Weighted cluster bounds for the mass-imbalanced Hubbard model on the cross-linked ladder at n = 1

Spin-½ electrons move on an infinite one-dimensional lattice with sites A and B in each cell. Each cell's bonds, with the far end's cell offset in brackets, are of three types:
  α (legs): A–A(1), B–B(1), with t↑ = 1, t↓ = 0.4
  β (rungs): A–B, with t↑ = 2, t↓ = 0.8
  γ (diagonals): A–B(1), B–A(1), with t↑ = −0.5, t↓ = −0.2
Each site has five bonds.

  H = Σ_bonds [−t↑ T↑_ij − t↓ T↓_ij] + Σ_sites U d_i,

with T↑_ij = c†_i↑ c_j↑ + h.c., T↓_ij = c†_i↓ c_j↓ + h.c., n_i = n_i↑ + n_i↓ and d_i = n_i↑ n_i↓. Here U = 3. There is n = 1 electron per site, with any magnetization, and e is the ground-state energy per site. How well do clusters of 2 to 8 sites bound e from below?

Bounds are rounded outwards (lower ones down, upper ones up), and levels are rounded down unless marked “about”. Unless stated otherwise, gaps and percentages come from the printed numbers.

Single bonds. Sharing each site's terms equally among its bonds writes H − μ Σ n_i, with μ = 1, as a sum of two-site operators h.
  α, 2 per cell: h = −T↑_12 − 0.4 T↓_12 + 0.6(d_1 + d_2) − 0.2(n_1 + n_2). With N = 0 to 4 electrons the lowest levels are 0, −1.2, −0.1 − 0.1√205 ≥ −1.5318, −1 and 0.4.
  β, 1 per cell: h = −2 T↑_12 − 0.8 T↓_12 + 0.6(d_1 + d_2) − 0.2(n_1 + n_2). The levels are 0, −2.2, −0.1 − 0.1√793 ≥ −2.9161, −2 and 0.4.
  γ, 2 per cell: h = 0.5 T↑_12 + 0.2 T↓_12 + 0.6(d_1 + d_2) − 0.2(n_1 + n_2). The levels are 0, −0.7, −0.1 − 0.1√58 ≥ −0.8616, −0.5 and 0.4.
A cell has ⟨Σ n_i⟩ = 2, so e ≥ [2 × (−1.5318) − 2.9161 + 2 × (−0.8616) + 1 × 2]/2 ≥ −2.8515.

Upper bounds come from trial states. Uncorrelated sites, filled at random so as to minimize just the on-site terms, have energy 0. A Hartree–Fock state (local spins up to 0.30, a net spin of 0.09 per site) gives e ≤ −0.7843. Matrix-product states of bond dimension 16 and 40 give e ≤ −0.8739 and −0.8749. A gap is the distance from a lower bound to −0.8749, relative to the energy 0.8749 gained over the uncorrelated sites.

Anderson's clusters. Averaging a ground state over the lattice's symmetries keeps its energy and gives equivalent terms equal means. All sites are equivalent. So if a cluster operator h has the same total coefficient, for each type of term, as one cell of H − μ Σ n_i, then 2e − 2μ = ⟨h⟩, which is at least the lowest level λ of h over all sectors of particle number and Sᶻ. Each bound has its own best μ, and a cluster's means refer to a mixture of the lowest states of h with the right density. The table gives the lower bound on e when each total is shared equally, and when the shares are optimized. Sites are named by position, so B1 is site B of cell 1.
row | sites | shape | bonds | largest sector | equal weights | optimized | gap | seconds
(a) | A0 B0 A1 | triangle | 1α 1β 1γ | 9 | −1.6010 | −1.5235 | 74% | 0.1
(b) | A0 B0 A1 B1 | complete graph | 2α 2β 2γ | 36 | −1.0513 | −1.0513 | 20% | <0.1
(c) | A0 B0 A1 B1 A2 | five triangles | 3α 2β 3γ | 100 | −1.1289 | −0.9831 | 12% | 0.7
(d) | A0 B0 A1 B1 A2 B2 | eight triangles | 4α 3β 4γ | 400 | −0.9881 | −0.9372 | 7.1% | 1
(e) | A0 B0 A1 B1 A2 B2 A3 | nine triangles | 5α 3β 5γ | 1225 | −1.0250 | −0.9186 | 5.0% | 9
(f) | A0 B0 A1 B1 A2 B2 A3 B3 | twelve triangles | 6α 4β 6γ | 4900 | −0.9500 | −0.9025 | 3.2% | 17
With equal weights (c) and (e) each lose to some smaller cluster. Optimized, (d) with 6 sites beats every equal-weight row.

Number the sites as listed, from 1. Row (a) has bonds α 13, β 12, γ 23. Its optimized weights, at μ = 0.77, round to
  h = −0.8 T↓_13 − 0.8 T↓_12 + 0.4 T↓_23 − 2 T↑_13 − 2 T↑_12 + T↑_23 + 5.16 d_1 + 0.42 d_2 + 0.42 d_3 − 1.74 n_1 + 0.1 n_2 + 0.1 n_3.
With 0, 1, 2, … electrons the lowest levels are about 0.00, −3.48, −4.38, −4.587, −4.580, −2.53, 2.92. The proved minimum gives e ≥ [−4.5869 + 0.77 × 2]/2 ≥ −1.5235.

Row (c) has bonds α 13 24 35, β 12 34, γ 14 23 45. Its optimized weights, at μ = 1.23, round to
  h = −0.37 T↓_13 − 0.37 T↓_24 − 0.06 T↓_35 − 0.32 T↓_12 − 0.48 T↓_34 + 0.22 T↓_14 + 0.21 T↓_23 − 0.03 T↓_45 − 0.92 T↑_13 − 0.84 T↑_24 − 0.24 T↑_35 − 0.87 T↑_12 − 1.13 T↑_34 + 0.39 T↑_14 + 0.47 T↑_23 + 0.14 T↑_45 + 1.08 d_1 + 1.22 d_2 + 2.14 d_3 + 1.64 d_4 − 0.08 d_5 − 0.41 n_1 − 0.48 n_2 − 0.94 n_3 − 0.65 n_4 + 0.02 n_5.
The levels are about 0.00, −2.18, −3.31, −4.21, −4.425, −4.426, −4.426, −4.16, −3.78, −2.19, 1.08. The proved minimum gives e ≥ [−4.4264 + 1.23 × 2]/2 = −0.9832. A separate certificate, not shown, has less rounded coefficients, and its own minimum over all particle numbers gives −0.9831.

Row (d) has bonds α 13 24 35 46, β 12 34 56, γ 14 23 36 45. In its certificate, at μ = 1.07, h is the sum over rows of the coefficient times the average of the operators.
operators | equal share | mean at equal shares (uncertified) | optimized coefficient, rounded
T↑_ij on β bonds, total −2:
  T↑_12, T↑_56 | 2/3 | 0.71 | −0.88
  T↑_34 | 1/3 | 0.42 | −1.12
T↓_ij on β bonds, total −0.8:
  T↓_12, T↓_56 | 2/3 | 0.78 | −0.25
  T↓_34 | 1/3 | 0.26 | −0.55
d_i, total 6:
  d_1, d_2, d_5, d_6 | 2/3 | 0.17 | 2.07
  d_3, d_4 | 1/3 | 0.08 | 3.93
n_i, total −2.14:
  n_1, n_2, n_5, n_6 | 2/3 | 1.04 | −0.69
  n_3, n_4 | 1/3 | 0.92 | −1.45
The terms that leave no choice add −2(T↑_13 + T↑_24 + T↑_35 + T↑_46)/4 − 0.8(T↓_13 + T↓_24 + T↓_35 + T↓_46)/4 + (T↑_14 + T↑_23 + T↑_36 + T↑_45)/4 + 0.4(T↓_14 + T↓_23 + T↓_36 + T↓_45)/4.
The levels are about 0.00, −1.94, −2.67, −3.28, −3.80, −4.009, −4.014, −3.88, −3.69, −3.35, −2.58, −1.17, 1.72. The proved minimum gives e ≥ [−4.0144 + 1.07 × 2]/2 = −0.9372. Equal weights let ⟨T↓_12⟩ exceed ⟨T↓_34⟩ by 0.52, and the optimum brings both to about 0.61.

Reweighting (d) gains 0.0509, or 45% of its gap at equal weights. By the unrounded bounds of separate runs, reweighting only T↑_ij gives 56% of that gain, only T↓_ij gives 37%, only d_i gives 13% and only n_i gives 10%. Reweighting all but T↑_ij gives 82%, all but T↓_ij gives 99%, all but d_i gives 61% and all but n_i gives 93%.

The gap 0.0623 of (d) splits among the terms of H by the difference of their uncertified means:
term | coefficient per site | mean in the bound | in the best trial state | part of the gap
T↑_ij on α bonds | −1 | 0.314 | 0.082 | 0.232
T↓_ij on α bonds | −0.4 | 0.312 | 0.056 | 0.102
T↑_ij on β bonds | −1 | 0.613 | 0.801 | −0.188
T↓_ij on β bonds | −0.4 | 0.613 | 0.799 | −0.074
T↑_ij on γ bonds | 0.5 | −0.298 | −0.018 | 0.140
T↓_ij on γ bonds | 0.2 | 0.295 | −0.005 | −0.060
d_i | 3 | 0.150 | 0.120 | −0.090

Result: −0.9025 ≤ e ≤ −0.8749, a gap of 3.2%. The lower bound comes from row (f), by a separate certificate that is not shown. The best mean-field energy found, −0.7843, is too high by 0.0906 to 0.1182.